The dipole moment μ_z of umbelliferone from density matrices under an energy cap

Umbelliferone, C₉H₆O₃, has the SMILES O=c1ccc2ccc(O)cc2o1, whose order numbers its heavy atoms. It is held planar, with these (y, z) in Å: O1 (1.40, −3.69), C2 (0.70, −2.70), C3 (−0.76, −2.68), C4 (−1.45, −1.51), C5 (−0.76, −0.25), C6 (−1.40, 1.01), C7 (−0.67, 2.18), C8 (0.74, 2.13), O9 (1.40, 3.31), C10 (1.40, 0.90), C11 (0.65, −0.28), O12 (1.33, −1.45), H on O9 (2.36, 3.15). The other hydrogens lie on the outer bisectors, with C–H = 1.09 Å. Ĥ is the Coulomb Hamiltonian of 8 of its 14 valence π electrons (76 electrons in all are frozen) in 8 orbitals: π₄² π₅² π₆² π₇² of Hartree–Fock (RHF) in 6-31G, and the lowest 4 of the 5 virtual π combinations closest to the STO-3G space. Its rounded integrals define a finite-basis problem, not the continuum one. Energies are in mEh, with totals counted from E(RHF) = −568.656 Eh. The Fock levels are π₄ −501 (25% on O12), π₅ −425 (23% on C4), π₆ −360 (35% on C10), π₇ −316 (22% on C5), π₈ 120 (25% on C4), π₉ 195 (32% on C11), π₁₀ 224 (18% on C2) and π₁₁ 335 (23% on C3). Percentages are uncertified weights of orbitals on atoms and, below, of vectors in excitations i → a of the RHF determinant (only the largest are listed).

ψ is the lowest of 1764 ¹A′ states (in Cs), and A is the dipole moment μ_z, Σqz over all charges q, about the centre of nuclear charge (in D). Operators are projected on these states. Enclose ⟨A⟩ in ψ by semidefinite programs over the 1108 elements of the one- and two-electron density matrices, given the electron number N, the spin S and an upper bound U on the energy. Bounds are rounded outwards. Widths are taken from the printed bounds; other table entries, intermediate steps and diagnostics use unrounded values.

The one-electron matrix of A has the rounded eigenvalues −11.3, −9.6, −4.3, −3.1, 4.9, 5.2, 10.9, 13.7, and the frozen electrons add 2.1. Filling the unrounded ones from either end with 4 pairs gives A₋ = −55 ≤ A ≤ A₊ = 72. Shell by shell, RHF gives 2.078 (frozen electrons) + 2×4.052 (π₄) + 2×1.232 (π₅) − 2×4.846 (π₆) + 2×0.271 (π₇) ≈ 3.50. Every state has ⟨O†O⟩ ≥ 0 for O ~ aa (D), a†a† (Q) and a†a (G), and ⟨O†O + OO†⟩ ≥ 0 for aaa (T1). For O ~ a†a that keep its spin and spatial symmetry, the eigenstate ψ also obeys 28 Brillouin equations ⟨[Ĥ, O]⟩ = 0 (B) and, being the lowest, stability, ⟨[O†, [Ĥ, O]]⟩ ≥ 0 (St). So ⟨A⟩ lies between the extremes of A over all density matrices that pass these tests and have ⟨Ĥ⟩ ≤ U; no gap is needed. With U = −59.92, from full CI, verified dual solutions give these intervals, whose widths are in units of 0.358, the distance from RHF's 3.496 to the uncertified true 3.138:
conditions | largest block | seconds | energy ≥ | ⟨A⟩ | width
D and occupations ≤ 2 | 36 | 1.3 | −1593 | [−41, 55] | 270
DQ | 36 | 1.4 | −493 | [−8, 21] | 81
DQG | 64 | 3.3 | −74 | [−0.1, 7.0] | 20
DQG + B | 64 | 2.7 | −74 | [2.0, 4.9] | 8.1
DQG + T1 | 168 | 9.4 | −64.1 | [1.3, 5.2] | 11
DQG + T1 + B | 168 | 8.0 | −64.1 | [2.5, 3.9] | 3.9

B removes 59% of the DQG width. It cannot raise the energy bound, since the relaxed set is closed under orbital rotations. T1 takes the distance from that bound to U from 14.08 to 4.18, for which a square-root law predicts a width of 7.1×√(4.18/14.08) ≈ 3.9; it is 3.9. Keeping occupations between 0 and 2, DQG + B gives [1.6, 5.9] without D, [1.6, 5.5] without Q and [−5, 19] without G.

On states of this N and S, with the squares O†O sorted by O's spin, the DQG certificates read, with rounded multipliers, A + 0.1 ⪰ 0.125(U − Ĥ) + squares, whose mean in ψ includes 50% from singlet G, 17% from triplet G and 15% from singlet D; and 7.0 − A ⪰ 0.138(U − Ĥ) + squares, whose mean in ψ includes 47% from singlet G, 22% from triplet G and 13% from singlet D. DQG's extreme one-electron density matrices (uncertified) differ most in:
element | of A | at the minimum | in ψ | at the maximum
π₇–π₈ | 5.1 | −0.213 | −0.040 | 0.196
π₆–π₉ | 3.6 | −0.072 | 0.020 | 0.097
π₇–π₉ | 1.4 | −0.023 | 0.021 | 0.066
π₅–π₁₀ | 1.4 | −0.035 | −0.012 | 0.031
The minimum has |⟨[Ĥ, O]⟩| = 150 for the rotation of π₇ into π₈, and a violated doublet T1 condition, led by a(π₅) a(π₆) a(π₁₀). The maximum has |⟨[Ĥ, O]⟩| = 150 for the rotation of π₇ into π₈, and a violated doublet T1 condition, led by a(π₆) a(π₆) a(π₉).

Looser caps give these intervals, beside the extremes over genuine states under the same cap:
cap U | all ¹A′ states (uncertified) | DQG | DQG + B | DQG + B + St
none | – | [−55, 72] | [−53, 69] | [−21, 36]
0 (RHF) | [−4, 11] | [−5, 13] | [−0.2, 8.0] | [−0.2, 8.0]
−56.3 (CISD) | [1.4, 4.9] | [−0.5, 7.5] | [1.9, 5.1] | [1.9, 5.1]
−59.92 (full CI) | [3.04, 3.24] | [−0.1, 7.0] | [2.0, 4.9] | [2.0, 4.9]

Under the RHF cap, DQG + B gives a narrower interval than perfect knowledge of which density matrices belong to states would. With no cap, B and St leave 45% of DQG's interval, and B alone 96%. Every interval contains the RHF value, 3.496, so the direction of the correlation shift is not decided. ⟨A⟩ is positive, as DQG + B is the first to prove.